Exactly solvable pieces for the spin-1/2 Heisenberg model on a partly triangle-decorated triakis triangular lattice, J = (1, 1/2, 1, 3/4)

Spins 1/2 sit on the infinite triakis triangular lattice with an extra site joined to both ends of each bond of one kind. Its 2D cell has nine sites (A, B1, B2, C1 to C6), and A(1,0) is A shifted by (1,0) cells. Each cell's 21 bonds form four symmetry classes:
class 1, J₁ = 1: A–A(1,0), A–A(0,1), A–A(1,−1) (original bonds, making a connected net)
class 2, J₂ = 1/2: A–B1, A–B1(−1,0), A–B1(0,−1), A–B2, A–B2(1,0), A–B2(0,1) (original bonds, making a connected net)
class 3, J₃ = 1: A–C1, A–C2, A–C3(−1,0), A–C4(0,−1), A–C5, A–C6 (making six-arm stars)
class 4, J₄ = 3/4: B1–C1, B1–C3, B1–C4, B2–C2(−1,0), B2–C5(0,−1), B2–C6 (making three-arm stars)
H = Σ J Sᵢ·Sⱼ counts each bond once, with ħ = 1. Bound the ground-state energy per site, e.

Decimal bounds are rounded outwards (lower ones down, upper ones up). Gaps and percentages come from the printed numbers.

Let cₖ be the mean of ⟨S·S⟩ over class k. The classes have 1/3, 2/3, 2/3 and 2/3 bonds per site, so e = (1/3)c₁ + (1/3)c₂ + (2/3)c₃ + (1/2)c₄. An operator inequality on a small piece, averaged over its symmetry copies, constrains c₁, c₂, c₃ and c₄ in any state. Minimizing e under such constraints gives a lower bound. A piece's sites are numbered as listed, and a sum of spins shares its letter with its quantum number.

Single bonds allow −3/4 ≤ c₁, c₂, c₃, c₄ ≤ 1/4, so e ≥ −11/8, with the optimum c = (−3/4, −3/4, −3/4, −3/4).

Stars.
(a) On the four-arm star {B1, A, C1, C3, C4}, K = S₂+S₃+S₄+S₅ and T = S₁+K give S₁·K = (1/2)T(T+1) − (1/2)K(K+1) − 3/8, with minimum −3/2 at (K, T) = (2, 3/2) (next −1 at (1, 1/2), then 0 at (0, 1/2)). Its bonds 1–2 (class 2) and 1–3, 1–4, 1–5 (class 4) give c₂ + 3c₄ ≥ −3/2, which the last optimum's −3 violates.
(b) On the six-arm star {A, C1, C2, C5, C6, C3(−1,0), C4(0,−1)}, K = S₂+…+S₇ and T = S₁+K give S₁·K = (1/2)T(T+1) − (1/2)K(K+1) − 3/8, with minimum −2 at (K, T) = (3, 5/2) (next −3/2 at (2, 3/2), then −1 at (1, 1/2)). Its six bonds of class 3 give 6c₃ ≥ −2, which the last optimum's −9/2 violates.
(c) The six-arm star {B1, A, C1, C3, C4, A(1,0), A(0,1)} has the levels of (b). Its bonds 1–2, 1–6, 1–7 (class 2) and 1–3, 1–4, 1–5 (class 4) give 3c₂ + 3c₄ ≥ −2, which the last optimum's −9/2 violates.
(d) On the twelve-arm star {A, C1, C2, C5, C6, A(1,0), A(−1,0), A(0,1), A(0,−1), C3(−1,0), C4(0,−1), A(1,−1), A(−1,1)}, K = S₂+…+S₁₃ and T = S₁+K give S₁·K = (1/2)T(T+1) − (1/2)K(K+1) − 3/8, with minimum −7/2 at (K, T) = (6, 11/2) (next −3 at (5, 9/2), then −5/2 at (4, 7/2)). Its six class-1 and six class-3 bonds give 6c₁ + 6c₃ ≥ −7/2, which the last optimum's −9 violates.
By (a), (b), (c) and (d), e = (1/12)(c₂ + 3c₄) + (1/18)(6c₃) + (1/12)(3c₂ + 3c₄) + (1/18)(6c₁ + 6c₃) ≥ −1/8 − 1/9 − 1/6 − 7/36 = −43/72, now at c = (−1/4, −1/4, −1/3, −5/12).

Simplices.
(e) On the triangle {A, B1, C1}, T = S₁+S₂+S₃ gives S₁·S₂ + S₁·S₃ + S₂·S₃ = (1/2)T(T+1) − 9/8, with minimum −3/4 at T = 1/2 (next 3/4 at 3/2). Its bonds 1–2 (class 2), 1–3 (class 3) and 2–3 (class 4) give c₂ + c₃ + c₄ ≥ −3/4, which the last optimum's −1 violates.
The new optimum also rests on a piece of an earlier kind.
(f) On the three-arm star {B1, C1, C3, C4}, K = S₂+S₃+S₄ and T = S₁+K give S₁·K = (1/2)T(T+1) − (1/2)K(K+1) − 3/8, with minimum −5/4 at (K, T) = (3/2, 1) (next −3/4 at (1/2, 0), then 1/4 at (1/2, 1)). Its three bonds of class 4 give 3c₄ ≥ −5/4, which the last optimum's −5/4 just meets.
By (f), (d) and (e), e = (1/18)(3c₄) + (1/18)(6c₁ + 6c₃) + (1/3)(c₂ + c₃ + c₄) ≥ −5/72 − 7/36 − 1/4 = −37/72, now at c = (−1/4, 0, −1/3, −5/12).

Complete multipartite pieces gain nothing, as c = (−1/4, 0, −1/3, −5/12) still satisfies all 7 inequalities kept for these pieces, which aren't listed here.

Pieces with weighted inner bonds.
(g) On the 5-site piece {B1, C3, C4, A, C1}, K = S₄+S₅, L = S₂+S₃+K and T = S₁+L give 2S₁·L + S₄·S₅ = T(T+1) − L(L+1) + (1/2)K(K+1) − 3/2, with minimum −11/4 at (K, L, T) = (0, 1, 1/2) and (1, 2, 3/2) (next −7/4 at (1, 1, 1/2)). Its bonds 1–4 (class 2), 4–5 (class 3) and 1–2, 1–3, 1–5 (class 4), counted with their weights, give 2c₂ + c₃ + 6c₄ ≥ −11/4, which the last optimum's −17/6 violates.
(h) On the three-triangle windmill {A, A(1,0), A(0,1), A(−1,0), A(−1,1), A(0,−1), A(1,−1)}, K = S₂+S₃, L = S₄+S₅, M = S₆+S₇, N = K+L+M and T = S₁+N give 2S₁·N + S₆·S₇ + S₄·S₅ + S₂·S₃ = T(T+1) − N(N+1) + (1/2)M(M+1) + (1/2)L(L+1) + (1/2)K(K+1) − 3, with minimum −13/4 at (K, L, M, N, T) = (0, 0, 1, 1, 1/2), (0, 1, 1, 2, 3/2) and (1, 1, 1, 3, 5/2) (next −9/4), up to swapping like groups of sites. Its nine bonds of class 1, counted with their weights, give 15c₁ ≥ −13/4, which the last optimum's −15/4 violates.
(i) The three-triangle windmill {B1, A, C1, C3, A(1,0), C4, A(0,1)} has the levels of (h). Its bonds 1–2, 1–5, 1–7 (class 2), 2–3, 4–5, 6–7 (class 3) and 1–3, 1–4, 1–6 (class 4), counted with their weights, give 6c₂ + 3c₃ + 6c₄ ≥ −13/4, which the last optimum's −7/2 violates.
By (b), (g), (h) and (i), e = (1/12)(6c₃) + (1/24)(2c₂ + c₃ + 6c₄) + (1/45)(15c₁) + (1/24)(6c₂ + 3c₃ + 6c₄) ≥ −1/6 − 11/96 − 13/180 − 13/96 = −22/45, now at c = (−13/60, 1/24, −1/3, −5/12).

Trial states give upper bounds.
Point the spins in a plane, with A at 0°, B1 at 0°, B2 at 0°, C1 at 180°, C2 at 135°, C3 at 120°, C4 at 240°, C5 at 225°, C6 at 180°, and turn them by 255° and 105° per cell along the two axes. Then c₁ = (1/6)cos 105° + (1/12)cos 150°, c₂ = (1/12)cos 0° + (1/6)cos 105°, c₃ = (1/6)cos 135° + (1/12)cos 180° and c₄ = (1/6)cos 120° + (1/12)cos 180°, so e ≤ −0.2424.
Put C1, C2, C4, C5 and C6 down and A, B1, B2 and C3 up, reversing with each step along the first axis. Then 2 of 3, 2 of 6, 6 of 6 and 4 of 6 bonds are antiparallel, so c = (−1/12, 1/12, −1/4, −1/12) and e ≤ −5/24 < −0.2083.
On each antiparallel bond of class 3 or 4, with i up and j down, now apply exp(−2iθ SˣᵢSʸⱼ), and write s = sin θ, u = cos θ. These gates commute, and a partner of spin S shortens a site's mean spin by u^(2S). Summing 2S over a site's partners gives m = 6 (A), 2 (B1, B2, C1, C4, C5, C6) and 1 (C2, C3). With g = uᵐ⁻¹, a gated bond's ⟨S·S⟩ is multiplied by gᵢgⱼ + s(gᵢ + gⱼ), and any other's by u^(2S) for each partner that its ends don't share:
  c₁ = −(1/12)u¹²
  c₂ = (1/6)u⁶ − (1/12)u⁸
  c₃ = −(1/12)u⁵ − (1/6)u⁶ − (1/12)s − (1/6)su − (1/4)su⁵
  c₄ = −(1/6)u² + (1/12)u³ − (1/3)su
At s = 0.36, c ≈ (−0.0362, 0.0621, −0.3184, −0.1894) and e ≤ −0.2983.
Or isolate the two-arm star {A, C1, C2} and the two-arm stars {B1, C3, C4} and {B2, C6, C5(0,−1)}, repeated in every cell. Rotation-averaged ground states make all other bonds vanish. On {A, C1, C2}, K = S₂+S₃ and T = S₁+K give S₁·K = (1/2)T(T+1) − (1/2)K(K+1) − 3/8, with minimum −1 at (K, T) = (1, 1/2). On {B1, C3, C4}, K = S₂+S₃ and T = S₁+K give (3/4)S₁·K = (3/8)T(T+1) − (3/8)K(K+1) − 9/32, with minimum −3/4 at (K, T) = (1, 1/2). So e ≤ (−1 − 2 × 3/4)/9 = −5/18 < −0.2777.

Each row keeps the pieces above it, except in the last column. Gaps run from the exact fractions above to the −0.2983 of the gated state, relative to its magnitude.
pieces added | inequalities kept for these pieces (the strongest for each left side) | e ≥ | gap | e ≥ from these and single bonds
single bonds | 8 | −1.3750 | 361% | −1.3750
stars | 14 | −0.5973 | 100% | −0.5973
simplices | 4 | −0.5139 | 72% | −0.6250
complete multipartite pieces | 7 | −0.5139 | 72% | −1.0417
pieces with weighted inner bonds | 70 | −0.4889 | 64% | −0.5806
The last column also rests on:
  3c₁ ≥ −3/4, from equal weights on the triangle {A, A(1,0), A(0,1)}
  c₁ + c₂ + c₃ + c₄ ≥ −2, from equal weights on the square {A, B1, C1, A(1,0)} (opposite corners first)
  2c₂ + 2c₃ + 2c₄ ≥ −3/2, from weights 1 (1–2, 1–3, 1–4, 1–5, 2–3, 4–5) on the bow tie {B1, A, C1, C3, A(1,0)}
  3c₁ − 3c₂ + c₃ − c₄ ≥ −3/2, from weights 1 (2–3, 2–4, 2–5, 4–5) and −1 (1–2, 1–3, 1–4, 1–5) on the 5-site piece {B1, A, C1, A(1,0), A(0,1)}
  for simplices, e = (1/6)(−c₂) + (1/6)c₃ + (1/9)(3c₁) + (1/2)(c₂ + c₃ + c₄) ≥ −1/24 − 1/8 − 1/12 − 3/8 = −5/8
  for complete multipartite pieces, e = (1/3)c₃ + (1/6)c₄ + (1/3)(c₁ + c₂ + c₃ + c₄) ≥ −1/4 − 1/8 − 2/3 = −25/24
  for pieces with weighted inner bonds, e = (7/24)(2c₂ + 2c₃ + 2c₄) + (1/12)(3c₁ − 3c₂ + c₃ − c₄) + (1/180)(15c₁) ≥ −7/16 − 1/8 − 13/720 = −209/360
Of the inequalities kept in all rows together, 82 aren't printed above, as no bound in the table needs them.

So −0.4889 ≤ e ≤ −0.2983. The gated state leaves slack 0.0896 in (b), 1.4194 in (g), 2.7070 in (h) and 1.5310 in (i). Multiplied by 1/12, 1/24, 1/45 and 1/24, that is 4%, 31%, 32% and 33% of the gap of 0.1906. With e ≤ −0.2983, single bonds and the lettered inequalities force c₁ ≥ −0.217; c₂ ≥ −0.705; −0.334 ≤ c₃ ≤ 0.048; c₄ ≥ −0.417.

Varying J₃ alone also uses:
  3c₁ + 9c₂ + 9c₄ ≥ −21/4, from weights 3 (1–2, 1–3, 1–4, 1–5, 1–6, 1–7) and 1 (5–6, 5–7, 6–7) on the 7-site piece {B1, C1, C3, C4, A, A(1,0), A(0,1)}
The bound is then a broken line:
J₃ | optimal c | e ≥
0 to 1/4 | (−13/60, −17/180, −11/180, −5/12) | −337/1080 − (11/270)J₃
1/4 to 2 | (−13/60, 1/24, −1/3, −5/12) | −4/15 − (2/9)J₃